Sobolev-type inequalities for a three-term power-law potential in three dimensions

(a) A particle in three dimensions has H = −∇² + V with V = r²/2 + r − 1/r (ħ²/2m = 1). E₀ is its lowest energy with angular momentum ℓ = 1. Bound E₀ from below by integrals over the classically allowed region.
(b) As in (a), with ℓ = 2.
(c) As in (a), with ℓ = 3.

Bounds are rounded outwards (lower ones down, upper ones up), and integrals are rounded up. Gaps and percentages come from the rounded numbers as printed.

(a) Writing ψ = rYf(r), with Y a spherical harmonic, makes f a radial function in 5 dimensions, with ∇²f = f″ + 4f′/r and weight r⁴.

On the line, a well −v binds with energy at most κ², where κ^(2p − 1) = Cₚ∫vᵖ, C₁ = 1/2, C₂ = 3/16 and C₃ = 5/36 (Keller's sharp form of Sobolev's inequality). In the variable ln r, H ≥ μ says that the well r²(μ − V) binds with κ ≤ 3/2. V increases, so for μ = V(R) it is enough that Cₚ∫r^(2p − 1)(μ − V)ᵖ dr over (0, R) is at most (3/2)^(2p − 1).

With r = Rs, μ − V = a(1 − s²) + b(1 − s) + k(1/s − 1), where a = R²/2, b = R and k = 1/R. Let Iₚ = ∫r^(2p − 1)(μ − V)ᵖ over (0, R).

I₁ = R²(a/4 + b/6 + k/2) = R⁴/8 + R³/6 + R/2. At R = 1.7, with each term rounded up, that is at most 1.045 + 0.819 + 0.85 = 2.714, within the allowed 3, so E₀ ≥ (1/2)·1.7² + 1.7 − 1/1.7 = 8693/3400 > 2.556.

I₂ = R⁴(a²/24 + 11ab/210 + ak/10 + b²/60 + bk/15 + k²/12) = R⁸/96 + 11R⁷/420 + R⁶/60 + R⁵/20 + R⁴/15 + R²/12. At R = 2.18, with each term rounded up, that is at most 5.32 + 6.13 + 1.79 + 2.47 + 1.51 + 0.4 = 17.62, within the allowed 18, so E₀ ≥ (1/2)·2.18² + 2.18 − 1/2.18 > 4.097.

I₃ = R⁶(a³/120 + 71a²b/4620 + 11a²k/420 + ab²/105 + abk/30 + 9ak²/280 + b³/504 + 3b²k/280 + 3bk²/140 + k³/60) = R¹²/960 + 71R¹¹/18480 + R¹⁰/210 + 43R⁹/5040 + R⁸/60 + 3R⁷/280 + 9R⁶/560 + 3R⁵/140 + R³/60. At R = 2.13, with each term rounded up, that is at most 9.09 + 15.74 + 9.16 + 7.7 + 7.07 + 2.14 + 1.51 + 0.94 + 0.17 = 53.52, within the allowed 2187/40, so E₀ ≥ (1/2)·2.13² + 2.13 − 1/2.13 > 3.928.

Upper bound. The mean energy of any trial state is at least E₀. The state f = e^(−a²r²/2) has ⟨rⁿ⁺²⟩/⟨rⁿ⟩ = (n + 5)/(2a²) and ⟨r⟩ = 8/(3√π·a), and kinetic energy 5a²/2. So ⟨H⟩ = 5a²/2 + 5/(4a²) + 8/(3√π·a) − 4a/(3√π), which has a minimum near a = 0.985, and a = 1 gives E₀ ≤ 5/2 + 5/4 + 8/(3√π) − 4/(3√π) = 15/4 + 4/(3√π) < 4.503.

So 4.097 ≤ E₀ ≤ 4.503, a gap of 17% of the kinetic energy (2.43). Numerically (uncertified) E₀ ≈ 4.4906. On the same scale the lower bounds 2.556, 4.097 and 3.928 miss it by 80%, 16% and 23%, and the upper by 0.51%.

(b) Writing ψ = r²Yf(r), with Y a spherical harmonic, makes f a radial function in 7 dimensions, with ∇²f = f″ + 6f′/r and weight r⁶.

In the variable ln r, H ≥ μ says that the well r²(μ − V) binds with κ ≤ 5/2. V increases, so for μ = V(R) it is enough that Cₚ∫r^(2p − 1)(μ − V)ᵖ dr over (0, R) is at most (5/2)^(2p − 1).

With r = Rs, μ − V = a(1 − s²) + b(1 − s) + k(1/s − 1), where a = R²/2, b = R and k = 1/R.

I₁ = R²(a/4 + b/6 + k/2) = R⁴/8 + R³/6 + R/2. At R = 2, with each term rounded up, that is at most 2 + 1.334 + 1 = 4.334, within the allowed 5, so E₀ ≥ (1/2)·2² + 2 − 1/2 = 7/2 = 3.5.

I₂ = R⁴(a²/24 + 11ab/210 + ak/10 + b²/60 + bk/15 + k²/12) = R⁸/96 + 11R⁷/420 + R⁶/60 + R⁵/20 + R⁴/15 + R²/12. At R = 2.74, with each term rounded up, that is at most 33.1 + 30.37 + 7.06 + 7.73 + 3.76 + 0.63 = 82.65, within the allowed 250/3, so E₀ ≥ (1/2)·2.74² + 2.74 − 1/2.74 > 6.128.

I₃ = R⁶(a³/120 + 71a²b/4620 + 11a²k/420 + ab²/105 + abk/30 + 9ak²/280 + b³/504 + 3b²k/280 + 3bk²/140 + k³/60) = R¹²/960 + 71R¹¹/18480 + R¹⁰/210 + 43R⁹/5040 + R⁸/60 + 3R⁷/280 + 9R⁶/560 + 3R⁵/140 + R³/60. At R = 2.74, with each term rounded up, that is at most 186.6 + 251.1 + 113.6 + 74.3 + 53 + 12.5 + 6.9 + 3.4 + 0.4 = 701.8, within the allowed 5625/8, so E₀ ≥ (1/2)·2.74² + 2.74 − 1/2.74 > 6.128.

Upper bound. The state f = e^(−a²r²/2) has ⟨rⁿ⁺²⟩/⟨rⁿ⟩ = (n + 7)/(2a²) and ⟨r⟩ = 16/(5√π·a), and kinetic energy 7a²/2. So ⟨H⟩ = 7a²/2 + 7/(4a²) + 16/(5√π·a) − 16a/(15√π), which has a minimum near a = 0.951, and a = 15/16 gives E₀ ≤ 1575/512 + 448/225 + 256/(75√π) − 1/√π < 6.429.

So 6.128 ≤ E₀ ≤ 6.429, a gap of 9.5% of the kinetic energy (3.17). Numerically (uncertified) E₀ ≈ 6.4218. On the same scale the lower bounds 3.500, 6.128 and 6.128 miss it by 92%, 9.3% and 9.3%, and the upper by 0.23%.

(c) Writing ψ = r³Yf(r), with Y a spherical harmonic, makes f a radial function in 9 dimensions, with ∇²f = f″ + 8f′/r and weight r⁸.

In the variable ln r, H ≥ μ says that the well r²(μ − V) binds with κ ≤ 7/2. V increases, so for μ = V(R) it is enough that Cₚ∫r^(2p − 1)(μ − V)ᵖ dr over (0, R) is at most (7/2)^(2p − 1).

With r = Rs, μ − V = a(1 − s²) + b(1 − s) + k(1/s − 1), where a = R²/2, b = R and k = 1/R.

I₁ = R²(a/4 + b/6 + k/2) = R⁴/8 + R³/6 + R/2. At R = 2.3, with each term rounded up, that is at most 3.499 + 2.028 + 1.15 = 6.677, within the allowed 7, so E₀ ≥ (1/2)·2.3² + 2.3 − 1/2.3 = 20747/4600 > 4.5102.

I₂ = R⁴(a²/24 + 11ab/210 + ak/10 + b²/60 + bk/15 + k²/12) = R⁸/96 + 11R⁷/420 + R⁶/60 + R⁵/20 + R⁴/15 + R²/12. At R = 3.16, with each term rounded up, that is at most 103.6 + 82.5 + 16.6 + 15.8 + 6.7 + 0.9 = 226.1, within the allowed 686/3, so E₀ ≥ (1/2)·3.16² + 3.16 − 1/3.16 > 7.8363.

I₃ = R⁶(a³/120 + 71a²b/4620 + 11a²k/420 + ab²/105 + abk/30 + 9ak²/280 + b³/504 + 3b²k/280 + 3bk²/140 + k³/60) = R¹²/960 + 71R¹¹/18480 + R¹⁰/210 + 43R⁹/5040 + R⁸/60 + 3R⁷/280 + 9R⁶/560 + 3R⁵/140 + R³/60. At R = 3.2, with each term rounded up, that is at most 1201 + 1385 + 537 + 301 + 184 + 37 + 18 + 8 + 1 = 3672, within the allowed 151263/40, so E₀ ≥ (1/2)·3.2² + 3.2 − 1/3.2 = 3203/400 = 8.0075.

Upper bound. The state f = e^(−a²r²/2) has ⟨rⁿ⁺²⟩/⟨rⁿ⟩ = (n + 9)/(2a²) and ⟨r⟩ = 128/(35√π·a), and kinetic energy 9a²/2. So ⟨H⟩ = 9a²/2 + 9/(4a²) + 128/(35√π·a) − 32a/(35√π), which has a minimum near a = 0.934, and a = 15/16 gives E₀ ≤ 2025/512 + 64/25 + 2048/(525√π) − 6/(7√π) < 8.2324.

So 8.0075 ≤ E₀ ≤ 8.2324, a gap of 5.7% of the kinetic energy (3.93). Numerically (uncertified) E₀ ≈ 8.22919. On the same scale the lower bounds 4.5102, 7.8363 and 8.0075 miss it by 95%, 10% and 5.6%, and the upper by 0.082%.